# Turning a rounded numerical certificate into a proof: one N–Cl σ bond and two lone pairs of the molecule C=NCl with its N–Cl bond stretched to 3.85 Å

The molecule CH₂ClN (SMILES C=NCl), with its N–Cl bond stretched from 1.71 to 3.85 Å. It lies in the xy plane. We keep 6 electrons in 4 localized RHF/6-31G orbitals, and freeze the other 26. Filled in the mean field: 1 = σ(N–Cl), 2 = p(Cl), 3 = pz(Cl). Empty: 4 = σ*(N–Cl). Only the repulsion integrals that round to at least 20 millihartree in size are kept, and the mean field of the others is included in h.

H = Σ h_pq E_pq + ½ Σ (pq|rs) (E_pq E_rs − δ_qr E_ps), where E_pq = a†_p↑ a_q↑ + a†_p↓ a_q↓. It is defined by these rounded integrals, in units of 10 millihartree, with h_pq = h_qp and (pq|rs) = (qp|rs) = (rs|pq). Any others are zero.
h11 = −219, h22 = −249, h33 = −249, h44 = −123, h14 = 55
(11|11) = 39, (11|22) = 39, (11|33) = 39, (11|44) = 27, (22|22) = 51, (22|33) = 46, (22|44) = 19, (33|33) = 51, (33|44) = 19, (44|44) = 55
(12|12) = 2, (13|13) = 2, (14|14) = 12, (23|23) = 3
(11|14) = −8, (22|14) = −12, (33|14) = −12, (44|14) = 14

Proved bounds are rounded outwards, and the gaps between them come from the printed numbers. Means, estimates and other approximate numbers below are rounded one at a time, so a list of them can miss its exact total in the last digit, and one that shows as zero may just be small.

Let E be the lowest energy of 6 electrons with total spin 0. A numerical solver can find a sum of squares that nearly equals H − L, but its output is inexact, so it proves nothing as it stands. The aim is to repair it while giving up as little of L as possible. We keep very few digits here, so that the cost of each step shows.

## A trial state

H is small enough to diagonalize numerically, so we use the ground state and its energy to choose a short trial state, allowing up to nine configurations and 30 determinants in all. For an upper bound, mix these configurations, where |↑22↓⟩ means a†_1↑ a†_2↑ a†_2↓ a†_3↑ a†_3↓ a†_4↓ acting on the vacuum, and so on:
φ1 = |2220⟩
φ2 = |0222⟩
φ3 = |↑22↓⟩ − |↓22↑⟩
The determinant |2220⟩ has the energy −2·219 − 2·249 − 2·249 + 39 + 51 + 51 + 4·39 + 4·39 + 4·46 − 2·2 − 2·2 − 2·3 = −811. By the Slater–Condon rules, the lower triangle of ⟨φi|H + 811|φj⟩ is
φ1: 0
φ2: 12, 56
φ3: −2, 42, 40
Take ψ = 20 φ1 − 9 φ2 + 8 φ3. Then ⟨ψ|H + 811|ψ⟩ = −3912 and ⟨ψ|ψ⟩ = 609, so E ≤ −811 − 3912/609 ≤ −817.42.

## The solver's answer

Let e_pqrs = E_pq E_rs − δ_qr E_ps, n_p = E_pp and T_pq = E_pq + E_qp, with numbers in place of subscripts, as in e1123, let N count the electrons, and let S² be the square of their total spin. P_pp = a_p↓ a_p↑ and P_pq = a_q↓ a_p↑ + a_p↓ a_q↑ remove singlet pairs. R_pq = (√2 a_q↑ a_p↑, a_q↓ a_p↑ + a_q↑ a_p↓, √2 a_q↓ a_p↓) removes a triplet pair. S_pq = ½ a_p† σ a_q, with σ the Pauli matrices, is a spin vector. Products of vectors are summed over their components. We give the solver a small penalty, refined over three runs, that favours using fewer operators. The solver says that H − L ≈ Σ G_XY X†Y + Z, with L = −817.46, where
Z = (N − 6)(−134.3 + 16.5 n1 + 21.8 n2 + 21.8 n3 + 7 n4 − 10 T14) − 2.6 S²
vanishes on the states in question. G should be positive semidefinite, which would make the first part a sum of squares. It has these blocks, shown by their lower triangles.

Block 1:
P11: 0.9
P22: 0, 0
P33: 0, 0, 0
P44: 5.6, −0.3, −0.3, 35.3
P14: 2.1, −0.1, −0.1, 13.3, 5

Block 2:
P11†: 1.3
P22†: 2, 3
P33†: 2, 3, 3
P44†: 0.5, 0.7, 0.7, 0.2
P14†: −0.1, −0.1, −0.1, 0, 0

Block 3:
P23†: 0.5

Block 4:
R12†: 0.2
R24†: 0.1, 0

Block 5:
R13†: 0.2
R34†: 0.1, 0

Block 6:
n1: 0.1
E14: 0.6, 4.6
n2: −0.2, −1.3, 0.3
n3: −0.2, −1.3, 0.3, 0.3
E41: 0.3, 2.2, −0.6, −0.6, 1
n4: 0.6, 4.4, −1.2, −1.2, 2.1, 4.2

Block 7:
E21: 0
E24: 0.2, 1.4

Block 8:
E31: 0
E34: 0.2, 1.4

Block 9:
S11: 0.2
S14: 1.4, 8.9
S22: 0.1, 0.7, 0.1
S33: 0.1, 0.7, 0.1, 0.1
S41: −0.2, −1, −0.1, −0.1, 0.1
S44: −1, −6.3, −0.5, −0.5, 0.7, 4.5

Block 10:
S12: 0
S21: 0, 0.9
S24: −0.2, −0.2, 17.7
S42: 0, 0, 0.3, 0

Block 11:
S13: 0
S31: 0, 0.9
S34: −0.2, −0.2, 17.7
S43: 0, 0, 0.3, 0

## What is wrong with it

First, the identity isn't exact. To find the error ε = H − L − Z − Σ G X†Y, put everything in normal order, using
P_pr†P_qs = e_pqrs + e_psrq, halved for each P with two equal indices
R_pr†R_qs = e_pqrs − e_psrq
E_qp†E_rs = e_pqrs + δ_qr E_ps
S_qp†S_rs = ¾ δ_qr E_ps − ¼ e_pqrs − ½ e_psrq
The adjoints of P and R give the same two-electron terms, along with one-electron terms and constants from their commutators. An operator and its adjoint have the same mean in a real state, so we count them together. For example, here are a few coefficients in H, less those in Z and in each block that has them:
e1122: 39 − 39.6 − 0.2 + 0.4 + 0.05 + 0.45 = 0.1
e1133: 39 − 39.6 − 0.2 + 0.4 + 0.05 + 0.45 = 0.1
e1422: −24 + 20 + 0.2 + 3.8 + 0.3 − 0.2 = 0.1
e1433: −24 + 20 + 0.2 + 3.8 + 0.3 − 0.2 = 0.1
e4444: 27.5 − 8.95 − 17.65 − 0.1 − 4.2 + 3.375 = −0.025
Altogether,
ε = 0.76 − 0.425 E11 − 0.15 E14 − 0.025 E22 − 0.025 E33 + 0.25 E44 + 0.1 e1122 + 0.1 e1133 − 0.075 e1221 − 0.1 e1224 + 0.1 e1242 − 0.075 e1331 − 0.1 e1334 + 0.1 e1343 + 0.1 e1422 + 0.1 e1433 + 0.05 e1441 + 0.025 e2222 + 0.05 e2233 − 0.1 e2244 + 0.05 e2424 − 0.075 e2442 + 0.025 e3333 − 0.1 e3344 + 0.05 e3434 − 0.075 e3443 − 0.025 e4444

Second, an optimal G has eigenvalues at zero, and rounding pushes some of them below it. The blocks' lowest eigenvalues, rounded down and checked exactly, are −0.069, −0.066, 0.5, −0.042, −0.042, −0.134, −0.029, −0.029, −0.067, −0.008 and −0.008.

## The crudest repair

The mean of each E is at most 2 in size, and that of each e at most 4. Adding up the sizes of the coefficients gives ε ≥ 0.76 − 2·0.875 − 4·1.575 = −7.29. A block whose lowest eigenvalue is −η is at least −η Σ X†X, and each X†X is at most its largest eigenvalue:
block 1: Σ X†X ≤ 1 + 1 + 1 + 1 + 2 = 6
block 2: Σ X†X ≤ 1 + 1 + 1 + 1 + 2 = 6
block 4: Σ X†X ≤ 6 + 6 = 12
block 5: Σ X†X ≤ 6 + 6 = 12
block 6: Σ X†X ≤ 4 + 2 + 4 + 4 + 2 + 4 = 20
block 7: Σ X†X ≤ 2 + 2 = 4
block 8: Σ X†X ≤ 2 + 2 = 4
block 9: Σ X†X ≤ 0.75 + 1.5 + 0.75 + 0.75 + 1.5 + 0.75 = 6
block 10: Σ X†X ≤ 1.5 + 1.5 + 1.5 + 1.5 = 6
block 11: Σ X†X ≤ 1.5 + 1.5 + 1.5 + 1.5 = 6
So E ≥ −817.46 − 7.29 − 6·0.069 − 6·0.066 − 12·0.042 − 12·0.042 − 20·0.134 − 4·0.029 − 4·0.029 − 6·0.067 − 6·0.008 − 6·0.008 = −829.978.

## Using the number of pairs

That allows every term of ε to be as bad as the limits of 2 and 4 permit, all at once, although its mean in ψ is only about 1.28. A better way is to treat ε like a Hamiltonian. For a fixed number of particles it is a constant plus a sum over pairs, with its one-particle part shared among each particle's partners. So it is at least that constant, plus the number of singlet pairs times the lowest singlet eigenvalue of that two-particle matrix, and the same for triplets. Here the electrons form 6 singlet and 9 triplet pairs, and the 2 holes 1 and 0. With the eigenvalues rounded down,
by electrons, ε ≥ 0.76 − 6·0.174 − 9·0.085 = −1.049
by holes, ε ≥ 1.06 − 0.572 = 0.488

The same method applies to the sum of the terms −η Σ X†X, whose mean in ψ is about −2.30. By electrons, it is at least −1.404 − 6·0.46 − 9·0.038 = −4.506. By holes, it is at least −2.558 + 0.149 = −2.409. So E ≥ −817.46 + 0.488 − 2.409 = −819.381.

## Letting the pair blocks absorb the errors

An error only matters in the directions where G is nearly zero. Elsewhere G can absorb it for nothing. The blocks of P and R are themselves a two-particle matrix for electrons, and those of their adjoints are one for holes. So add ε, and the terms −η Σ X†X of all the other blocks, to one of these before taking its lowest eigenvalues.
With block 1, by electrons, the sum is at least −0.644 − 6·0.426 − 9·0.077 = −3.893.
With blocks 2, 3, 4 and 5, by holes, the sum is at least −1.498 − 0.194 = −1.692.
So E ≥ −817.46 − 1.692 = −819.152.
We try the remaining repairs only by holes.

## Raising only the cheap diagonal entries

Adding η to every diagonal entry of a block costs η times the mean of Σ X†X. It may be cheaper to raise only the entries that its negative directions need, and among those to prefer an X†X with a small mean in ψ.
In block 1 the means are about 0.66, 1.00, 1.00, 0.13 and 0.42. Adding 0.12 for P11, 0.06 for P22, 0.06 for P33 and 0.06 for P14 makes it positive.
In block 6 the means are about 2.84, 0.69, 4.00, 4.00, 1.73 and 0.74. Adding 0.07 for n1, 0.26 for E14, 0.13 for n2, 0.13 for n3 and 0.06 for E41 makes it positive.
In block 7 the means are about 0.00 and 0.00. Adding 0.03 for E21 makes it positive.
In block 8 the means are about 0.00 and 0.00. Adding 0.03 for E31 makes it positive.
In block 9 the means are about 0.16, 0.20, 0.00, 0.00, 0.99 and 0.16. Adding 0.13 for S11 and 0.06 for S41 makes it positive.
In block 10 the means are about 0.36, 0.00, 0.00 and 1.14. Adding 0.01 for S12 and 0.01 for S42 makes it positive.
In block 11 the means are about 0.36, 0.00, 0.00 and 1.14. Adding 0.01 for S13 and 0.01 for S43 makes it positive.
With these in place of the terms in η, the sum by holes is at least −0.62 − 0.722 = −1.342. So E ≥ −817.46 − 1.342 = −818.802.

## Writing out the squares instead

Another way to make a block positive is to write it as explicit squares. Complete the square on its largest diagonal entry, round the coefficients, and repeat until only rounding errors are left. Squares are positive however they are rounded, and what is left of the block joins ε.
block 1: 35.3|P44 + 0.16 P11 − 0.01 P22 − 0.01 P33 + 0.38 P14|²
block 6: 4.6|E14 + 0.13 n1 − 0.28 n2 − 0.28 n3 + 0.48 E41 + 0.96 n4|²
block 7: 1.4|E24 + 0.14 E21|²
block 8: 1.4|E34 + 0.14 E31|²
block 9: 8.9|S14 + 0.16 S11 + 0.08 S22 + 0.08 S33 − 0.11 S41 − 0.71 S44|²
block 10: 17.7|S24 − 0.01 S12 − 0.01 S21 + 0.02 S42|² + 0.9|S21|²
block 11: 17.7|S34 − 0.01 S13 − 0.01 S31 + 0.02 S43|² + 0.9|S31|²
With no terms in η, the sum by holes is then at least 0.08606 − 0.722 = −0.63594. So E ≥ −817.46 − 0.63594 = −818.09594.

## What each repair costs

| repair | loss from L, in millihartree |
| --- | --- |
| adding up the sizes | 125 |
| counting pairs | 19.2 |
| absorbing the errors | 16.9 |
| raising only the cheap entries | 13.4 |
| writing out the squares | 6.36 |

## Result

So, rounding outwards, −818.10 ≤ E ≤ −817.42 is proved for this Hamiltonian. The window is 0.68 wide (about 6.8 millihartree). Diagonalizing in floating point gives E ≈ −817.44, which isn't part of the proof.